Bounds from concavity in the Hubbard model on the dimerized zigzag ladder at n = 1/2

Spin-½ electrons move on an infinite one-dimensional lattice with sites A and B in each cell. Each cell's bonds, with the far end's cell offset in brackets, are of three types:
  α (strong): A–B, with t = 1
  β (weak): B–A(1), with t = 0.3
  γ (second neighbours): A–A(1), B–B(1), with t = −0.3
Each site has four bonds.

  H = −Σ_bonds t T_ij + Σ_sites U d_i,

with T_ij = Σ_σ (c†_iσ c_jσ + h.c.), n_i = n_i↑ + n_i↓ and d_i = n_i↑ n_i↓. Here U = 3. There are n = 1/2 electrons per site, or 1 per cell, and e is the ground-state energy per site. What do energy bounds at other values of U prove about w = ⟨∂H/∂U⟩ per site, in any ground state at U = 3?

Bounds on e and w are rounded outwards (lower ones down, upper ones up), and a tiny safety margin can shift even round values. Gaps come from the printed numbers.

Here w = ⟨d_i⟩, averaged over equivalent terms. The ground state at U = 3 is a trial state at any other U, so e(U) ≤ e(3) + (U − 3)w. A lower bound at a larger U therefore limits w from below, and one at a smaller U from above.

Lower bounds come from Anderson's argument. In a symmetry-averaged state equivalent terms have equal means, so one cell of H − μ Σ n_i has the same mean as any cluster operator h with the same total coefficient for each type of term. That mean is at least the lowest level of h over all particle numbers. All sites are equivalent. The coefficients are optimized on the sites A0 B0 A1 B1, and then on A0 B0 A1 B1 A2 B2 A3 B3, there with T_ij and S_i·S_j allowed on further pairs (S_i the spin at i), in 8 s a point. Sites are named by position, so B1 is site B of cell 1. Upper bounds are from matrix-product states of bond dimension up to 56. The gap between the two is given relative to the energy that the upper bound gains over uncorrelated sites, filled at random so as to minimize just the on-site terms. These have energy 0.

At U = 3, with sites numbered from 1 as listed, the coefficients on four sites, at μ = −0.48, round to
  h = −(T_12 + T_34)/2 − 0.3 T_23 + 0.6(T_13 + T_24)/2 + 4.82(d_1 + d_4)/2 + 1.18(d_2 + d_3)/2 + 0.57(n_1 + n_4)/2 + 0.39(n_2 + n_3)/2.
With 0, 1, 2, … electrons the lowest levels are about 0.00, −0.42, −0.656, −0.653, −0.45, 0.46, 2.09, 4.90, 7.92. The proved minimum gives e ≥ [−0.6561 − 0.48]/2 ≥ −0.5681.

At U = 6, the coefficients on four sites, at μ = −0.23, round to
  h = −(T_12 + T_34)/2 − 0.3 T_23 + 0.6(T_13 + T_24)/2 + 9.5(d_1 + d_4)/2 + 2.5(d_2 + d_3)/2 + 0.28(n_1 + n_4)/2 + 0.18(n_2 + n_3)/2.
The levels are about 0.00, −0.54, −0.870, −0.853, −0.47, 0.80, 2.93, 7.84, 12.92. The proved minimum gives e ≥ [−0.8701 − 0.23]/2 ≥ −0.5501.

The table's other lower bounds, including all those on 8 sites, come from separate certificates that are not shown. Unless stated otherwise, what follows uses the better lower bound in each row.
U | lower bound, 4 sites | lower bound, 8 sites | upper bound | gap
0 | −0.6501 | −0.6201 | – | –
0.75 | −0.6134 | −0.5834 | – | –
1.5 | −0.5913 | −0.5619 | −0.5522 | 1.8%
2.25 | −0.5774 | −0.5494 | – | –
3 | −0.5681 | −0.5417 | −0.5355 | 1.2%
4.5 | −0.5567 | −0.5330 | – | –
6 | −0.5501 | −0.5284 | −0.5248 | 0.69%
9 | −0.5428 | −0.5236 | – | –
12 | −0.5389 | −0.5211 | – | –

The chords from U = 3 are:
  to 0: w ≤ (−0.5355 + 0.6201)/3 ≤ 0.029
  to 0.75: w ≤ (−0.5355 + 0.5834)/2.25 ≤ 0.022
  to 1.5: w ≤ (−0.5355 + 0.5619)/1.5 ≤ 0.018
  to 2.25: w ≤ (−0.5355 + 0.5494)/0.75 ≤ 0.019
  to 4.5: w ≥ (−0.5330 + 0.5355)/1.5 ≥ 0.001
  to 6: w ≥ (−0.5284 + 0.5355)/3 ≥ 0.002
  to 9: w ≥ (−0.5236 + 0.5355)/6 ≥ 0.001
  to 12: w ≥ (−0.5211 + 0.5355)/9 ≥ 0.001
So 0.002 ≤ w ≤ 0.018, from U = 6 and 1.5. The trial state has 0.007 (uncertified). With four sites the range is −0.001 to 0.035. The short chord to 4.5 is not the best, and over so small a step the gap 0.0062 amounts to 0.0041 in w.

At U = 1.5 the best chords go to 3 and 0.75: w ≥ (−0.5417 + 0.5522)/1.5 ≥ 0.007 and w ≤ (−0.5522 + 0.5834)/0.75 ≤ 0.042, against 0.018 in the trial state.
At U = 6 the best chords go to 12 and 4.5: w ≥ (−0.5211 + 0.5248)/6 ≥ 0.000 and w ≤ (−0.5248 + 0.5330)/1.5 ≤ 0.006, against 0.002 in the trial state.
Thus w falls by at least 0.001 from U = 1.5 to 6. Concavity also fills in the table: e(3.75) is at least the average of −0.5417 and −0.5330, so at least −0.5374, and at most −0.5355 + 0.75 × (0.018) ≤ −0.5220.